Saturation field of competing exchange on the J₁–J₂–J₃ triangular lattice, J = (−3, 1, 1)

Spins 1/2 sit on the infinite J₁–J₂–J₃ triangular lattice. Its 2D cell has one site (A), and A(1,0) is A shifted by (1,0) cells. Each cell's nine bonds form three symmetry classes:
class 1, J₁ = −3: A–A(1,0), A–A(0,1), A–A(1,−1) (first neighbours, making a connected net)
class 2, J₂ = 1: A–A(1,1), A–A(2,−1), A–A(1,−2) (second neighbours, making separate nets)
class 3, J₃ = 1: A–A(2,0), A–A(0,2), A–A(2,−2) (third neighbours, making separate nets)
H = Σ J Sᵢ·Sⱼ − h Σ Sᶻᵢ counts each bond once, with ħ = 1. Bound h*, the least h at which the fully polarized state is a ground state.

Bounds are rounded outwards (lower ones down, upper ones up), and a tiny safety margin can shift even round values. Gaps and percentages come from the printed bounds.

Let p₁, p₂, p₃ average the singlet projector Π = 1/4 − S·S by class, and n average ν = 1/2 − Sᶻ. A cell's energy exceeds the polarized state's by 9p₁ − 3p₂ − 3p₃ + hn. Since 0 ≤ Πᵢⱼ ≤ νᵢ + νⱼ, and the antiferromagnetic couplings sum to 12 at A, h* ≤ 12.

A magnon is one flipped spin in a Bloch wave.

Each of these optimized states lies below the polarized one for h under its entry, by interval arithmetic.
state | h* ≥
one magnon, with Bloch phases (41°, 83°) per cell | 2.718
nine unentangled spins, repeated by (4,−5) (1,1), with n = 0.06 | 2.536
one 16-site cluster, repeated by (3,2) (2,−4), with n = 0.10 | 2.529
one 16-site cluster joined by four 4-site gates, repeated by (4,−4) (2,2), with n = 0.11 | 2.540
A search for compact bound states of two, three or four magnons found none that beats one magnon.

Spread the coefficients of 9p₁ − 3p₂ − 3p₃ + hn over a cluster to make an operator W, perhaps with added terms whose weights cancel over equivalent places. If W ≥ 0, then summing its symmetry copies shows that no state lies below the polarized one, so h* ≤ h. Here are six of 50 clusters tried with tuned weights, each the best trade-off of bound and simplicity in its size range, except V, picked as a weaker contrast:
I, a 5-site simplex: A, A(1,0), A(−1,0), A(0,1), A(0,−1)
II, a 5-site simplex with two of its 28 neighbours: A, A(1,0), A(−1,0), A(0,−1), A(1,−1), A(0,−2), A(2,−2)
III, a 5-site simplex with four of its 30 neighbours: A, A(1,0), A(−1,0), A(0,1), A(0,−1), A(1,−1), A(−1,1), A(1,1), A(−1,−1)
IV, a 5-site simplex with seven of its 28 neighbours: A, A(1,0), A(−1,0), A(0,−1), A(1,−1), A(1,−2), A(0,1), A(−1,1), A(−1,−1), A(2,−1), A(1,1), A(−2,1)
V, a 6-site simplex with six of its 31 neighbours: A, A(0,1), A(2,0), A(1,1), A(1,−1), A(2,−1), A(0,−1), A(−1,1), A(0,2), A(2,1), A(3,−1), A(2,−2)
VI, a tetrahedron with ten of its 26 neighbours: A, A(1,0), A(0,1), A(1,1), A(2,−1), A(−1,2), A(2,0), A(1,−1), A(−1,1), A(0,2), A(−1,0), A(0,−1), A(2,1), A(1,2)
The table has the best h at which a search by Newton's method certified each, to 0.001, with the number of free weights in brackets.
cluster | sites | equal weights | tuned weights | added pair terms | added three-site terms | gap relative to 2.718 | seconds
I | 5 | 11.251 | 4.501 (2) | 4.501 (4) | 4.501 (5) | 66% | 0.8
II | 7 | 9.118 | 3.912 (11) | 3.823 (27) | 3.556 (72) | 31% | 3
III | 9 | 6.175 | 3.599 (11) | 3.533 (27) | 3.276 (83) | 21% | 13
IV | 12 | 4.509 | 3.345 (30) | 3.294 (90) | not run | 21% | 30
V | 12 | 4.805 | 4.199 (4) | 4.179 (10) | not run | 54% | 9
VI | 14 | 4.646 | 3.267 (21) | 3.211 (65) | not run | 18% | 78

At h = 3.6, number the sites of III from 1 to 9 and share out these weights evenly:
Π, class 1, total 9: 5.982 over 1–2, 1–3, 1–4, 1–5; 2.511 over 1–6, 1–7; −0.532 over 2–4, 3–5; −0.11 over 2–6, 3–7, 4–7, 5–6; 1.149 over 2–8, 3–9, 4–8, 5–9
Π, class 2, total −3: −0.3 over 1–8, 1–9; −1.063 over 2–5, 3–4; −1.637 over 2–7, 3–6, 4–6, 5–7
Π, class 3, total −3: −0.676 over 2–3, 4–5; −0.776 over 6–7; −1.548 over 6–8, 6–9, 7–8, 7–9
ν, total 3.6: −0.983 over 1; 1.383 over 2, 3, 4, 5; 2.297 over 6, 7; 0.903 over 8, 9
With 1 to 6 flipped spins, W's lowest levels are 0.00011, 0.00004, 0.00010, 0.012, 0.14, 0.27, and no other sector of flipped spins goes below the least of them. Interval Cholesky factorization proves W ≥ 0.00004 outside the polarized state, where it vanishes, so h* ≤ 3.6. The table's 3.599 comes from a separate certificate at that h, with the weights tuned to seven decimals.

The best upper bound is the table's entry for VI with added pair terms, whose certificate isn't printed. So 2.718 ≤ h* ≤ 3.211. Cluster VI closes 95% of the distance from 12 to 2.718. No state tried beats the single magnon's 2.718, but the bounds leave room for one.